A one-dimensional complex A₂BC with contact forces

The real line holds two bosons A of mass 1 and charge −1, one particle B of mass 3 and charge −1 and one particle C of mass 2 and charge 6. H = Σpᵢ²/2mᵢ + Σgᵢⱼδ(xᵢ − xⱼ) over six pairs (ħ = 1), with the charges' products g(AA) = 1, g(AB) = 1, g(AC) = −6 and g(BC) = −6. Is A₂BC stable, and where is the bottom E of its spectrum?

Decimal bounds, including those on the margin of stability, are rounded outwards (lower ones down, upper ones up). Percentages come from the printed bounds.

A pair of reduced mass μ has the cusp exp(−κ|x|), with κ = −μg: κ(AA) = −1 × 1/2 = −1/2, κ(AB) = −1 × 3/4 = −3/4, κ(AC) = 6 × 2/3 = 4 and κ(BC) = 6 × 6/5 = 36/5. So AC is bound at −½ × 4 × 6 = −12 and BC is bound at −½ × 36/5 × 6 = −108/5.

Hall–Post: the internal kinetic energy is the sum of the pairs' relative ones with weights (mᵢ + mⱼ)/7, and each weight divides that pair's energy. Dropping the AA and AB repulsion leaves E ≥ −2 × 12/(3/7) − (108/5)/(5/7) = −2156/25 = −86.2400.

Barta: E is at least the least Hψ/ψ of any positive ψ. The product ψ of the six cusps cancels every δ, and decays in each gap at the rate a = Σκ of the pairs spanning it. With vᵢ = −∂ᵢ ln ψ/mᵢ, the six orderings up to reflection have
ordering | a | v | Hψ/ψ = −Σ½mv² | probability
AABC | 11/4, 13/2, 76/5 | −11/4, −15/4, −29/10, 38/5 | −121/32 − 225/32 − 2523/200 − 1444/25 = −1299/16 | 0.1001
AACB | 11/4, 13/2, 57/10 | −11/4, −15/4, 2/5, 19/10 | −121/32 − 225/32 − 4/25 − 1083/200 = −1311/80 | 0.2670
ABAC | 11/4, 199/20, 76/5 | −11/4, −12/5, −21/4, 38/5 | −121/32 − 216/25 − 441/32 − 1444/25 = −6717/80 | 0.0654
ABCA | 11/4, 199/20, 11/4 | −11/4, −12/5, 18/5, 11/4 | −121/32 − 216/25 − 324/25 − 121/32 = −2333/80 | 0.3615
ACAB | 11/4, 199/20, 57/10 | −11/4, −18/5, 17/4, 19/10 | −121/32 − 324/25 − 289/32 − 1083/200 = −499/16 | 0.1744
BAAC | 57/10, 199/20, 76/5 | −19/10, −17/4, −21/4, 38/5 | −1083/200 − 289/32 − 441/32 − 1444/25 = −6879/80 | 0.0316
The least value, in BAAC, proves E ≥ −6879/80 = −85.9875. The probabilities go as 1/Πa, and averaging with their unrounded values gives E ≤ −36.6910.

The v need not be a gradient. Squaring ∂ᵢ + mᵢvᵢ proves E ≥ −max Σ½mv² whenever the separation speeds of two neighbours, before and after their exchange, add up to at least −2g: −2 for AA, −2 for AB, 12 for AC and 12 for BC. The optimum rounds to this, with v reversed and negated in mirror images.
ordering | v | Σ½mv²
AABC | −1.98, −2.98, −2, 5.49 | 42.5405
AACB | −4.14, −5.14, −0.85, 3.66 | 42.5955
ABAC | −1.64, −1.49, −4.47, 5.28 | 42.5438
ABCA | −3.4, −2.81, 3.19, 5.44 | 42.59705
ACAB | −5.53, −2.92, 4.79, 2.2 | 42.5489
BAAC | −1.03, −3.18, −4.18, 5.21 | 42.52785
In ABCA, for instance, AB has 0.59 − 2.59 = −2 with BACA, BC has 6 + 6 = 12 with ACBA and CA has 2.25 + 9.75 = 12 with ABAC. Hence E ≥ −42.59705.

For an upper bound, let the rate in a gap depend freely on the two groups that it separates: a = 3.8 for A–ABC, 7.7 for B–A₂C, 13.1 for C–A₂B, 7.6 for A₂–BC and 10.6 for AB–AC.
ordering | probability | v | Σ½mv² | contacts Σga
AABC | 0.1340 | −3.8, −3.8, −11/6, 6.55 | 62.38 | 3.8 + 7.6 − 78.6 = −67.2
AACB | 0.2279 | −3.8, −3.8, −0.05, 77/30 | 24.32 | 3.8 − 45.6 − 46.2 = −88
ABAC | 0.0961 | −3.8, −34/15, −2.5, 6.55 | 60.95 | 3.8 + 10.6 − 78.6 = −64.2
ABCA | 0.3312 | −3.8, −34/15, 3.4, 3.8 | 33.71 | 3.8 − 63.6 − 22.8 = −82.6
ACAB | 0.1634 | −3.8, −3.4, 2.9, 77/30 | 32.87 | −22.8 − 63.6 + 7.7 = −78.7
BAAC | 0.0474 | −77/30, −2.9, −2.5, 6.55 | 60.11 | 7.7 + 10.6 − 78.6 = −60.3
The unrounded entries give E ≤ −39.1629, and sums of 3, 8 and 24 such functions, with identical particles told apart and then symmetrized, give −39.5353, −40.0732 and −40.2524 (1.4 s).

Against E ≤ −40.2524, relative gaps are 114% for Hall–Post, 114% for Barta and 5.7% for the unrounded v, whose bound is −42.5668 (20 ms). Dropping the AA repulsion lowers that to −44.310. Dropping the AB repulsion lowers that to −47.313. Uncertified, the optimum's multipliers (and the trial state) give probability 0.281 (0.320) to ABCA, 0.177 (0.210) to AACB and 0.177 (0.153) to AABC, the trial state's three likeliest orderings, while ⟨δ⟩ is 1.56 (1.81) for AA, 2.07 (2.49) for AB, 3.97 (3.72) for AC and 7.20 (7.12) for BC.

The same bound on the fragments gives thresholds of at least −32.8744 for A + ABC, at least −22.8372 for B + A₂C, −108/5 for A₂ + BC, −12 for AB + AC and 0 for C + A₂B. So A₂BC is stable, by at least 7.3780, or about 18% of |E|.